Consistent marginals for the spin-(½, 1, ½) Heisenberg three-leg triangular strip

Each cell n ∈ ℤ has spins aₙ, bₙ and cₙ of lengths ½, 1 and ½ (ħ = 1), and

H = Σₙ [aₙ·aₙ₊₁ + bₙ·bₙ₊₁ + cₙ·cₙ₊₁ + aₙ·bₙ + bₙ·cₙ + bₙ·aₙ₊₁ + cₙ·bₙ₊₁].

Bound the ground-state energy per cell, e, by requiring a cluster's density matrix to look translation invariant.

Gaps and percentages come from the printed, rounded numbers, unless stated otherwise.

On the consecutive sites a₁, b₁, c₁, a₂, b₂, c₂, a₃, b₃ (written a₁…b₃), sharing each term equally among its copies gives

K = (1/2) (a₁·a₂ + a₂·a₃ + b₁·b₂ + b₂·b₃ + b₁·c₁ + b₂·c₂ + b₁·a₂ + b₂·a₃ + c₁·b₂ + c₂·b₃) + c₁·c₂ + (1/3) (a₁·b₁ + a₂·b₂ + a₃·b₃),

whose translates add up to H. The lowest sectors of K begin at −3.140 for total spin ½ (43 multiplets), −2.922 for 3/2 (59) and −2.029 for 5/2 (46). So e ≥ −3.140 (bounds are verified and rounded outwards). Averaged over translations, the true state has the same reduced density matrix (marginal) on a₁…b₂ and a₂…b₃, and minimizing ⟨K⟩ under that condition raises the bound to −2.876. To see what matters, each row below requires one more operator to have the same mean on all its copies in the cluster. Each was picked for its gain and simplicity, from up to 13 tried at that step.

operator | copies' means in the previous optimal density matrix | e ≥ | part of the full gain so far | lost if only this row is dropped (from unrounded values)
aₙ·bₙ | −0.79, 0.04, −0.13 | −3.045 | 36% | 51%
bₙ·cₙ | −0.42, −0.02 | −2.957 | 69% | 24%
cₙ·bₙ₊₁ | −0.03, −0.28 | −2.902 | 90% | 17%
{cₙ·bₙ, bₙ·bₙ₊₁} (anticommutator) | 0.01, 0.21 | −2.897 | 92% | 2%
cₙ·aₙ₊₁ | 0.105, 0.132 | −2.894 | 93% | 1%
(aₙ·bₙ)(cₙ·bₙ₊₁) | 0.07, −0.02 | −2.890 | 95% | 1%
(bₙ·aₙ₊₁)(cₙ·bₙ₊₁) | 0.068, 0.118 | −2.888 | 95% | 0.5%

The multipliers of these conditions add terms that cancel between translates. Rounded, they give the certificate

K′ = 0.5 a₁·a₂ + 0.5 a₂·a₃ + 0.5 b₁·b₂ + 0.5 b₂·b₃ + c₁·c₂ + 0.1 a₁·b₁ + 0.65 a₂·b₂ + 0.25 a₃·b₃ + b₂·c₂ + 0.5 b₁·a₂ + 0.5 b₂·a₃ + 0.9 c₁·b₂ + 0.1 c₂·b₃ − 0.05 {c₁·b₁, b₁·b₂} + 0.05 {c₂·b₂, b₂·b₃} − 0.1 c₁·a₂ + 0.1 c₂·a₃ + 0.05 (a₁·b₁)(c₁·b₂) − 0.05 (a₂·b₂)(c₂·b₃) − 0.05 (b₁·a₂)(c₁·b₂) + 0.05 (b₂·a₃)(c₂·b₃).

The lowest sectors of K′ begin at −2.889 for total spin ½, −2.8925 for 3/2 and −2.876 for 5/2. So e ≥ −2.893. The last row's −2.888 uses the multipliers before rounding, and the full −2.876 uses all the conditions, in separate certificates.

Matrix-product states of bond dimension χ give e ≤ −2.170 (χ = 2), −2.329 (χ = 4), −2.457 (χ = 8), −2.547 (χ = 16) and −2.582 (χ = 32). The best product state found has −1.833, so the correlation energy is about 0.749. The table's three lower bounds impose no condition, equal means for the terms of H, and equal marginals. The gap from the third to −2.582 is given relative to the correlation energy.

best cluster tried of each length | states | no condition | terms of H | marginals | gap | time
a₁…c₂ | 144 | −3.5 | −3.5 | −3.5 | 123% | 0.07 s
b₁…b₃ | 432 | −3.233 | −3.023 | −3.017 | 58% | 0.1 s
a₁…b₃ | 864 | −3.140 | −2.900 | −2.876 | 39% | 0.2 s
b₁…a₄ | 1728 | −3.031 | −2.812 | −2.769 | 25% | 0.8 s
b₁…b₄ | 5184 | −3.035 | −2.803 | −2.741 | 21% | 6 s

Hence −2.741 ≤ e ≤ −2.582. The lower bound comes from the marginals on b₁…b₄, by a separate certificate that is not printed. On b₁…b₄, operators outside H close 28% of the gap left at −2.803.

uncertified mean (a selection) | optimum on 8 spins | on 10 | trial state
aₙ·aₙ₊₁ | −0.426 | −0.387 | −0.281
bₙ·bₙ₊₁ | −1.311 | −1.232 | −0.932
cₙ·cₙ₊₁ | −0.586 | −0.387 | −0.281
aₙ·bₙ | −0.108 | −0.184 | −0.276
bₙ·cₙ | −0.121 | −0.184 | −0.276
bₙ·aₙ₊₁ | −0.194 | −0.184 | −0.269
cₙ·bₙ₊₁ | −0.130 | −0.184 | −0.269
{cₙ·bₙ, bₙ·bₙ₊₁} | 0.087 | 0.166 | 0.074

The optimum has entropy 2.96 bits on a₁…b₃ but 4.10 on a₁…b₂, a drop that no translation-invariant state can have. On b₁…b₄ the drop is 2.7 bits.